Confining the equilibrium size of ³Πu in two electrons on four charges 1/2 (line)

Two electrons move in the continuum around fixed point charges: X(1), X(2), X(3) and X(4) lie on a line in that order, with spacing R. In atomic units Ĥ = h₁ + h₂ + 1/r₁₂ + C/R, with h = −∇²/2 − (1/2)/r_X(1) − (1/2)/r_X(2) − (1/2)/r_X(3) − (1/2)/r_X(4). Here C/R is the centres' exact repulsion, so C is 3·(1/4)/1 + 2·(1/4)/2 + (1/4)/3 ≈ 1.083. The point group is D∞h, of whose rotations about the z axis only multiples of 45° are used to sort the states. E(R) is the lowest level in ³Πu (transforming like x) or ³Φu. Where is its minimum, with the shape held fixed?

Bounds are rounded outwards (lower ones down, upper ones up), C is rounded down in the bound for small R, and each chord's constant term comes from its rounded slope. Gaps and percentages come from the printed numbers, and the gaps are rounded up.

At each size, h is replaced by certified lower bounds on its levels, and 1/r₁₂ by the smaller (Q r₁₂ Q)⁻¹ on a set Q of orbital pairs. That is Bazley's lower bound on E, and it also gives a ρ below the next level. A normalized ψ of K correlated Gaussians gives the upper bound λ, with residual r = (Ĥ − λ)ψ. For a shift c that makes Ĥ + c positive, (Ĥ − E)(Ĥ − ρ)/(Ĥ + c) ≥ 0. This weighted form of Temple's inequality puts E within the gap μ(ρ + c)/(ρ − λ) of λ, for a certified μ ≥ ⟨r|(Ĥ + c)⁻¹|r⟩, rounded up far enough to cover the rounding of λ. An uncertified scan with a small basis locates the well and guides the choice of sizes. At R = 2.58, where ρ = −0.280 and c = 1.411:

K | λ | weighted gap
8 | −0.2965 | 0.00355·1.131/0.0165 ≤ 0.2434
16 | −0.2980 | 0.000897·1.131/0.0180 ≤ 0.0564
32 | −0.29837 | 0.000147·1.131/0.01837 ≤ 0.00906
64 | −0.29842 | 2.59×10⁻⁵·1.131/0.01842 ≤ 0.00160
128 | −0.298438 | 5.36×10⁻⁶·1.131/0.018438 ≤ 0.000329
256 | −0.2984398 | 1.13×10⁻⁶·1.131/0.0184398 ≤ 0.0000694

The well's lowest upper bound is U = −0.2984398, at R = 2.58. Other sizes, each with its own c, can do with fewer Gaussians where they lie well above that:

R | Bazley | ρ | K | λ | weighted gap | best lower bound L | seconds
0.9 | −0.0320 | 0.003 | 8 | −0.0288 | 0.00341·2.38/0.0318 ≤ 0.2553 | −0.0320 | 23
1.8 | −0.2800 | −0.253 | 16 | −0.2777 | 0.000845·1.396/0.0247 ≤ 0.0478 | −0.2800 | 19
2.35 | −0.2988 | −0.274 | 256 | −0.2972838 | 1.12×10⁻⁶·1.196/0.0232838 ≤ 0.0000576 | −0.2973414 | 160
2.5 | −0.2996 | −0.278 | 256 | −0.2983119 | 1.21×10⁻⁶·1.159/0.0203119 ≤ 0.0000691 | −0.2983810 | 160
2.58 | −0.2996 | −0.280 | 256 | −0.2984398 | 1.13×10⁻⁶·1.131/0.0184398 ≤ 0.0000694 | −0.2985092 | 170
2.66 | −0.2995 | −0.281 | 256 | −0.2983288 | 1.17×10⁻⁶·1.122/0.0173288 ≤ 0.0000758 | −0.2984046 | 170
2.82 | −0.2987 | −0.282 | 256 | −0.2975223 | 1.20×10⁻⁶·1.084/0.0155223 ≤ 0.0000839 | −0.2976062 | 180
3.5 | −0.2901 | −0.290 | 32 | −0.2890 | no bound | −0.2901 | 26
5 | −0.2741 | −0.275 | 32 | −0.2641 | no bound | −0.2741 | 27
6.5 | −0.2665 | −0.268 | 32 | −0.243 | no bound | −0.2665 | 26
14 | −0.2182 | −0.219 | 32 | −0.198 | no bound | −0.2182 | 35

Scaling lengths by R turns R²Ĥ into a kinetic energy plus R times a fixed potential, so R²E is concave and lies above its chords. Between sizes a and b, R²(E − U) is therefore at least its own chord less |U|(R − a)(b − R). Give each size with L > U the reach w = R√((L − U)/|U|), rounded down. By Cauchy–Schwarz, E stays above U between two sizes whose reaches add up to more than the step between them:

R | L − U | w | w + next w, against the step
0.9 | 0.2664398 | 0.85 | 1.297 > 0.9
1.8 | 0.0184398 | 0.447 | 0.589 > 0.55
2.35 | 0.0010984 | 0.142 | 0.177 > 0.15
2.5 | 0.0000588 | 0.035 | —
2.58 | −0.0000694 | no reach | —
2.66 | 0.0000352 | 0.0288 | 0.1778 > 0.16
2.82 | 0.0008336 | 0.149 | 0.734 > 0.68
3.5 | 0.0083398 | 0.585 | 2.005 > 1.5
5 | 0.0243398 | 1.42 | 3.54 > 1.5
6.5 | 0.0319398 | 2.12 | 9.37 > 7.5
14 | 0.0802398 | 7.25 | —

For small R, uniting the centres and dropping the electrons' repulsion (1s 2s, charge 2) gives E ≥ −2.5 + 1.0833/R, which is at least 0.20 up to R = 0.4. Its reach there is 0.516, and 1.366 > 0.5 joins it to R = 0.9. Over R ≤ 14, then, E is lowest between R = 2.5 and 2.66 (±3.1%), which proves a local minimum. The chords there, rounded down to R²E ≥ 1.9512247 − 1.5264424R and 2.0247405 − 1.5549369R, keep E above −0.298534 and −0.298536, so that minimum is in [−0.298536, −0.2984398]. Reaching R = 14 from there costs at least 0.0802398. The minimum is between 0.0484398 and 0.048536 below separated centres with one 1s electron on a charge 1/2 and one 1s electron on another charge 1/2 (−1/8 − 1/8 = −0.25), a depth known to ±0.099%. Other ways of breaking up, or of changing shape, may lie lower. Bazley's bounds alone first exceed U at R = 1.8 and 3.5, going outwards.